Finite-size gap criteria for a 4-state chain with a matrix-product ground state

On an infinite chain with the states |0⟩, |1⟩, |2⟩, |3⟩, Ω has amplitudes ⋯A(s₁)A(s₂)⋯, where
A(0) = [[1,0], [0,−1]]
A(1) = [[0,2], [0,0]]
A(2) = [[0,0], [0,2]]
A(3) = [[0,1], [−1,0]]
In H = Σhᵢ, each h projects 2 adjacent sites on the kernel of their density matrix in Ω. Bound the bulk gap Δ.

All bounds are rounded outwards (lower ones down, upper ones up). The percentage width comes from the printed bounds, as does the percentage after “at least”, which is rounded down.

The entries of A(s₁)A(s₂) give the 2-site states that occur in Ω:
(1,1): |00⟩ − 2|13⟩ − |33⟩
(1,2): 2|01⟩ + |03⟩ − 2|10⟩ + 4|12⟩ − |30⟩ + 2|32⟩
(2,1): |03⟩ − 2|23⟩ − |30⟩
(2,2): |00⟩ − 2|02⟩ − 2|20⟩ + 4|22⟩ − 2|31⟩ − |33⟩
They span 4 of 16 dimensions. Products of length 1 span all 2×2 matrices and 2 sites have exactly 4 zero-energy states. So on any longer stretch those differ only by their end indices, and Ω is the infinite chain's only one. The range of h is the orthogonal complement, spanned by these orthogonal vectors (squared norms in brackets):
φ₁ = |11⟩ (1)
φ₂ = |21⟩ (1)
φ₃ = |00⟩ + |33⟩ (2); φ₄ = |02⟩ − |20⟩ (2); φ₅ = |02⟩ + |20⟩ + |22⟩ (3); φ₆ = |00⟩ + |13⟩ + |31⟩ − |33⟩ (4); φ₇ = 3|00⟩ + 2|02⟩ + 3|13⟩ + 2|20⟩ − 4|22⟩ − 9|31⟩ − 3|33⟩ (132)
φ₈ = |01⟩ + |10⟩ (2); φ₉ = |03⟩ + |30⟩ (2); φ₁₀ = |01⟩ − |10⟩ − |12⟩ (3); φ₁₁ = |03⟩ + |23⟩ − |30⟩ − |32⟩ (4); φ₁₂ = 2|01⟩ − 3|03⟩ − 2|10⟩ + 4|12⟩ − 3|23⟩ + 3|30⟩ − 9|32⟩ (132)

H² is H plus anticommutators, and only those of overlapping terms can be negative. Projectors obey {h₁,h₂} ≥ −c(h₁ + h₂), where c² is the largest eigenvalue x < 1 of h₁h₂. Its distinct blocks with such an x above 0:
On the 31 states connected to |000⟩ h₁ and h₂ have ranks 23 and 23; (121x − 20)²(x − 1)¹⁷ = 0; x = 20/121
So c ≤ 0.407: H² ≥ (1 − 2c)H gives Δ ≥ 0.186.

Finite-size criteria. Let εₘ be the least nonzero level of m consecutive terms. Here ε₄ ≥ 0.4184, so for weights wⱼ the translates of (Σwⱼhⱼ)² sum to at least ε₄(Σwⱼ)²H/4, by Cauchy–Schwarz. That sum counts the products of terms n apart with weight qₙ = Σwⱼwⱼ₊ₙ. Compared with q₁H², it lacks only products of commuting terms, which are ≥ 0, and h² = h bounds its excess.
Knabe's flat weights: w = (1, 1, 1, 1), q = (4, 3, 2, 1), so 3H² + H ≥ (4²/4)·0.4184H, and Δ ≥ 0.224.
Gosset and Mozgunov's j(m + 1 − j): w = (2, 3, 3, 2), q = (26, 21, 12, 4), so 21H² + 5H ≥ (10²/4)·0.4184H, and Δ ≥ 0.26.

The transfer map E(X) = ΣA(s)XA(s)ᵀ is [[1,5], [1,5]] on X₁₁,X₂₂ and [[−1,−1], [−1,−1]] on X₁₂,X₂₁. From (x + 2)x²(x − 6) = 0 its top eigenvalue is λ = 6, with left eigenvector L = diag(1, 5) and right R = diag(1, 1). The next in modulus is −2, so the correlation length is 0.910.

Upper bound. Superpose, with phases zˣ = e^(ikx), the states in which site x has B in place of A, where B(0) = 2e₁₂ − e₂₁, B(1) = −2e₂₂, B(2) = 0, B(3) = −3e₂₂ in matrix units eᵢⱼ. A term of H feels only the copies with B under it, and each φ contributes:
φ | N = ⟨φ|BA + zAB⟩ | tr(N†LNR)/‖φ‖²
φ₁ | −4ze₁₂ | 16
φ₂ | −4ze₂₂ | 80
φ₃ | (−2−z)e₁₂ + (2+z)e₂₁ | 15 + 12 cos k
φ₄ | 4e₁₂ + 2ze₂₁ | 18
φ₅ | 4e₁₂ − 2ze₂₁ | 12
φ₆ | (−2−3z)e₁₂ + (−2+z)e₂₁ | 19/2 − 2 cos k
φ₇ | (2+15z)e₁₂ + (−6−z)e₂₁ | 69/22 + (10/11) cos k
φ₈ | −2ze₁₁ + 2ze₂₂ | 12
φ₉ | (−2−z)e₁₁ + (2+z)e₂₂ | 15 + 12 cos k
φ₁₀ | 2ze₁₁ + 2ze₂₂ | 8
φ₁₁ | (−2+z)e₁₁ + (2−z)e₂₂ | 15/2 − 6 cos k
φ₁₂ | (6+z)e₁₁ + (42+7z)e₂₂ | 1517/22 + (246/11) cos k
The sum 2916/11 + (432/11) cos k, over λ²tr(LR) = 216, is the energy per site: 23/22 at k = π. Copies 0,1,2,3 sites apart overlap by 37/18, −37/108, 55/324, −55/972, and the Fourier sum of all overlaps is the squared norm per site, 13/4. So Δ ≤ 46/143. The single mode Σₓe^(ikx)(Oₓ − ⟨O⟩)Ω with O = |3⟩⟨2| and k = π gives 488/715. Optimizing B on 1, 2, 3, 4 sites (12, 48, 192, 768 parameters, 3 s) gives Δ ≤ 0.320715, 0.320715, 0.320715, 0.320715 at k = π.

The lower bounds from each length follow. A semidefinite program also finds a γ for which H² − γH splits into positive m-term pieces and positive distant products, so Δ ≥ γ.
m | largest matrix | εₘ ≥ | Knabe | Gosset–Mozgunov | unknowns in the program | γ | seconds
2 | 31 | 0.5934 | 0.1868 | 0.1868 | 32 | 0.320714 | 0.05
3 | 127 | 0.4744 | 0.2116 | 0.242 | – | not run | 0.03
4 | 511 | 0.4184 | 0.224 | 0.26 | – | not run | 0.4

So 0.320714 ≤ Δ ≤ 0.320715, a width of under 0.001% of the upper bound. The level ε₄ exceeds Δ by at least 30%.

Multiplying A(2) by t and rebuilding h gives these brackets, from γ on 2 terms and B on 3 sites:
t | correlation length | Δ
1/3 | 1.82 | 0.0947 to 0.133
1/2 | 1.56 | 0.156 to 0.169
1 | 0.910 | 0.320 to 0.321
2 | 0.463 | 0.479 to 0.481
3 | 0.342 | 0.519 to 0.521